Which solvable potential comes closest to a donor with a Gaussian central cell?

In the continuum in three dimensions, H = −½∇² + V(r) in atomic units, with V(r) = −1/r − 0.5e^(−r²). With n radial nodes, bound the levels (n = 0, ℓ = 3), (n = 1, ℓ = 2), (n = 2, ℓ = 1) and (n = 0, ℓ = 4) by pointwise comparison with solvable potentials. Errors, in brackets, are relative to the binding energy.

Bounds are rounded outwards (lower ones down, upper ones up). Errors and the gap come from the printed numbers; errors marked "under" are worst cases, rounded up.

Let U be V plus the centrifugal term. If U − W ≥ c everywhere, min–max puts each level above c plus W's level, and U − W ≤ c puts it below. Each c is proved in interval arithmetic, for rounded parameters. Only some of the forms tried are listed. On each side the last is the best, leaving aside any that barely improves on a simpler one. Errors are measured from the middle of the node count's interval.

For n = 0, ℓ = 3, U = −1/r − 0.5e^(−r²) + 6/r², and a validated node count gives −0.0312500523 < E < −0.0312500522.
- The Kratzer form, W = ½[s(s − 1)/r² − b/r], has the level ½[−b²/(2n + 2s)²]. With s = 3.93 and b = 1.94: W = 5.75745/r² − 0.97/r and U − W ≥ −0.000928, tightest at r ≈ 16. Adding ½[−(1.94/7.86)²] ≈ −0.030460 gives E ≥ −0.03139 (0.45%).
- The oscillator form, W = ½[s(s − 1)/r² + b²r²], has the level ½[b(4n + 2s + 1)]. With s = 4 and b = 0.0111: W = 6/r² + 0.000061605r² and U − W ≤ −0.07464, tightest at r ≈ 20. Adding ½[0.0111·9] ≈ 0.04995 gives E ≤ −0.0246 (21%).
- Coulomb, with s = 4 and b = 2: W = 6/r² − 1/r and U − W ≤ 0, tightest at r = ∞. Adding ½[−(2/8)²] ≈ −0.0312500000 gives E ≤ −0.031250000 (0.00017%).
- From above, the search found no gain from moving s away from 4 in the Coulomb form.
The gap is 0.45%. At the radii below, the best upper curve is within 10⁻¹² of U. This is how far the other lies from it:
r | 7.9 | 12 | 17 | 24 | 32
probability inside r | 2% | 15% | 48% | 85% | 98%
Kratzer, below | 0.001017 | 0.000112 | 0.000003 | 0.000099 | 0.000227

For n = 1, ℓ = 2, U = −1/r − 0.5e^(−r²) + 3/r², and a validated node count gives −0.0312631 < E < −0.0312630.
- Kratzer, with s = 2.91 and b = 1.94: W = 2.77905/r² − 0.97/r and U − W ≥ −0.001019, tightest at r ≈ 15. Adding ½[−(1.94/7.82)²] ≈ −0.030772 gives E ≥ −0.03180 (1.7%).
- Oscillator, with s = 3 and b = 0.00601: W = 3/r² + 0.00001806005r² and U − W ≤ −0.04958, tightest at r ≈ 30. Adding ½[0.00601·11] ≈ 0.03306 gives E ≤ −0.0165 (47%).
- Coulomb, with s = 3 and b = 2: W = 3/r² − 1/r and U − W ≤ 0, tightest at r = ∞. Adding ½[−(2/8)²] ≈ −0.0312500 gives E ≤ −0.031250 (0.042%).

For n = 2, ℓ = 1, U = −1/r − 0.5e^(−r²) + 1/r², and a validated node count gives −0.031822 < E < −0.031821.
- Coulomb, with s = 2 and b = 2.43: W = 1/r² − 1.215/r and U − W ≥ 0, tightest at r ≈ 0.71 and ∞. Adding ½[−(2.43/8)²] ≈ −0.04613 gives E ≥ −0.0462 (45%).
- Kratzer, with s = 1.85 and b = 1.94: W = 0.78625/r² − 0.97/r and U − W ≥ −0.001053, tightest at r ≈ 14. Adding ½[−(1.94/7.7)²] ≈ −0.031739 gives E ≥ −0.03280 (3.1%).
- Oscillator, with s = 2 and b = 0.00368: W = 1/r² + 0.0000067712r² and U − W ≤ −0.03575, tightest at r ≈ 42. Adding ½[0.00368·13] ≈ 0.02392 gives E ≤ −0.0118 (63%).
- Coulomb, with s = 2 and b = 2: W = 1/r² − 1/r and U − W ≤ 0, tightest at r = ∞. Adding ½[−(2/8)²] ≈ −0.031250 gives E ≤ −0.03125 (1.8%).

For n = 0, ℓ = 4, U = −1/r − 0.5e^(−r²) + 10/r², and a validated node count gives −0.0200000001 < E < −0.0200000000.
- Kratzer, with s = 4.95 and b = 1.96: W = 9.77625/r² − 0.98/r and U − W ≥ −0.000447, tightest at r ≈ 22. Adding ½[−(1.96/9.9)²] ≈ −0.0195980002 gives E ≥ −0.020046 (0.23%).
- Oscillator, with s = 5 and b = 0.00611: W = 10/r² + 0.00001866605r² and U − W ≤ −0.05013, tightest at r ≈ 30. Adding ½[0.00611·11] ≈ 0.03361 gives E ≤ −0.0165 (18%).
- Coulomb, with s = 5 and b = 2: W = 10/r² − 1/r and U − W ≤ 0, tightest at r = ∞. Adding ½[−(2/10)²] ≈ −0.020000000000 gives E ≤ −0.02000000000 (under 5×10⁻⁷%).

By these comparisons, the step from (n = 2, ℓ = 1) up to (n = 1, ℓ = 2) is between −0.0006 and 0.0016, which leaves their order open.